Barta's bound for the XY model on an 18-site fragment of the honeycomb lattice

For 18 spins 1/2, H = Σ (SᵢˣSⱼˣ + SᵢʸSⱼʸ) over 20 bonds: 1–2, 1–6, 2–7, 3–4, 3–8, 4–9, 5–6, 5–11, 6–12, 7–8, 7–13, 8–14, 9–10, 9–15, 10–16, 12–13, 13–17, 14–15, 14–18, 17–18. Bound the lowest energy E with total Sᶻ = 0, and the step from E to the lowest energy with Sᶻ = 1.

Bounds are rounded outwards (lower ones down, upper ones up) unless marked “about”, and the stars' minima are rounded down. Errors and the step's range come from the printed bounds.

Rotating the sublattice {1,3,5,7,9,12,14,16,17} by π about z (Marshall) makes every exchange element −1/2, so E ≥ min Hψ/ψ for any ψ > 0 on the 48,620 configurations with 9 spins down. If a counts antiparallel bonds, ψ = 1 has Hψ/ψ = −0.5a. As a is at most 20 and averages 20×2×9×9/(18×17) = 180/17, −10 ≤ E ≤ −5.294.

Take ψ = tᵃ with t = 1.18. Exchanging an antiparallel bond's spins adds −½t^(the change in a) to the diagonal energy. The worst configuration at each a:
a | configurations | down spins of the worst | Hψ/ψ
20 | 2 | {1,3,5,7,9,12,14,16,17} | −½(2t⁻¹ + 3t⁻² + 12t⁻³ + 3t⁻⁴) ≥ −6.351
19 | 4 | {1,3,5,7,9,10,12,14,17} | −½(t + 3t⁻¹ + 3t⁻² + 9t⁻³ + 3t⁻⁴) ≥ −6.451
18 | 26 | {1,4,5,7,8,10,12,15,17} | −½(2 + 5t⁻¹ + 3t⁻² + 8t⁻³) ≥ −6.631
17 | 112 | {2,3,6,9,10,11,13,14,17} | −½(t + 2 + 6t⁻¹ + 3t⁻² + 5t⁻³) ≥ −6.732
16 | 396 | {2,4,6,8,10,11,12,14,17} | −½(2t + 1 + 10t⁻¹ + 3t⁻²) ≥ −6.995
15 | 1180 | {1,2,4,8,10,11,12,14,17} | −½(4t + 1 + 8t⁻¹ + 2t⁻²) ≥ −6.969
14 | 2696 | {1,3,6,8,10,11,13,15,17} | −½(3t² + 3 + 8t⁻¹) ≥ −6.979
13 | 4936 | {1,4,7,11…16} | −½(t³ + 5t + 3 + 3t⁻¹ + t⁻²) ≥ −6.902
12 | 7176 | {1,2,3,11…16} | −½(t³ + 7t + 3 + t⁻¹) ≥ −6.876
11 | 8520 | {2,4,7,11…16} | −½(2t³ + 2t² + 4t + 2 + t⁻¹) ≥ −6.820
10 | 8408 | {2,4,5,7,9,13,15,16,17} | −½(t⁴ + 2t³ + 3t² + 2t + 2t⁻¹) ≥ −6.729
9 | 6748 | {2,4,7,9,11,12,13,15,16} | −½(t⁴ + 3t³ + 2t² + 2t + t⁻¹) ≥ −6.431
8 | 4604 | {2,4,5,7,9,11,13,15,17} | −½(t⁴ + 4t³ + 3t²) ≥ −6.345
7 | 2468 | {1,3,4,6,9,12,13,15,17} | −½(t⁴ + 4t³ + 2t²) ≥ −5.648
6 | 992 | {1,2,4,6,7,9,12,13,15} | −½(t⁴ + 4t³ + t²) ≥ −4.952
5 | 264 | {3…8,11,12,13} | −½(t⁴ + 4t³) ≥ −4.256
4 | 78 | {1…8,11} | −½(2t⁴ + 2t³) ≥ −3.582
3 | 8 | {1,2,5,6,7,11,12,13,16} | −½(t⁴ + t³ + t) ≥ −2.381
2 | 2 | {1,2,5,6,7,11,12,13,17} | −½(t⁴ + t²) ≥ −1.666
So E ≥ −6.995. Raising t worsens the row a = 14, and lowering it a = 16. Numerically, those values of a hold 20% and 8.8% of the true state's weight.

For comparison, a star of d bonds with Sᶻ = m has its lowest level at −Δ/4 − ½√((d+1)²/4 + (Δ² − 1)m²) if |m| ≤ (d − 1)/2, where Δ = 0 is the zz coupling. Its polarized states, at Δd/4, lie higher. H is the sum of the stars of 1, 2 and 3 bonds around {1,3,5,7,9,12,14,16,17}, with the minima −2/4, −½√(1.5² − 1×0.5²) and −4/4, so E ≥ −0.5 − 5×0.708 − 3×1 = −7.04.

The eigenvector certifies −6.18698 ≤ E ≤ −6.18697. Barta's and Rayleigh's bounds, each optimized, with parameters counted after symmetry and errors relative to that upper end:
  tᵃ (1 parameter, 0.1 s): −6.981 (13%) and −5.920 (4.3%)
  a factor per bond (11 parameters, 0.3 s): −6.812 (10%) and −6.029 (2.6%)
  + pairs at distance 2 (25 parameters, 1 s): −6.522 (5.4%) and −6.126 (0.99%)
  + all pairs (72 parameters, 10 s): −6.312 (2.0%) and −6.1826 (0.071%)
Rayleigh's best t is about 1.282, and at its unrounded value Barta's bound is about −8.0.

With 8 spins down, such functions give [−6.221, −6.0758]. So by them alone the step lies between −6.221 + 6.1826 = −0.0384 and −6.0758 + 6.312 = 0.2362, which doesn't even show its sign. That sector's eigenvector certifies [−6.08039, −6.08038], and the two eigenvectors narrow the difference to [0.10658, 0.1066].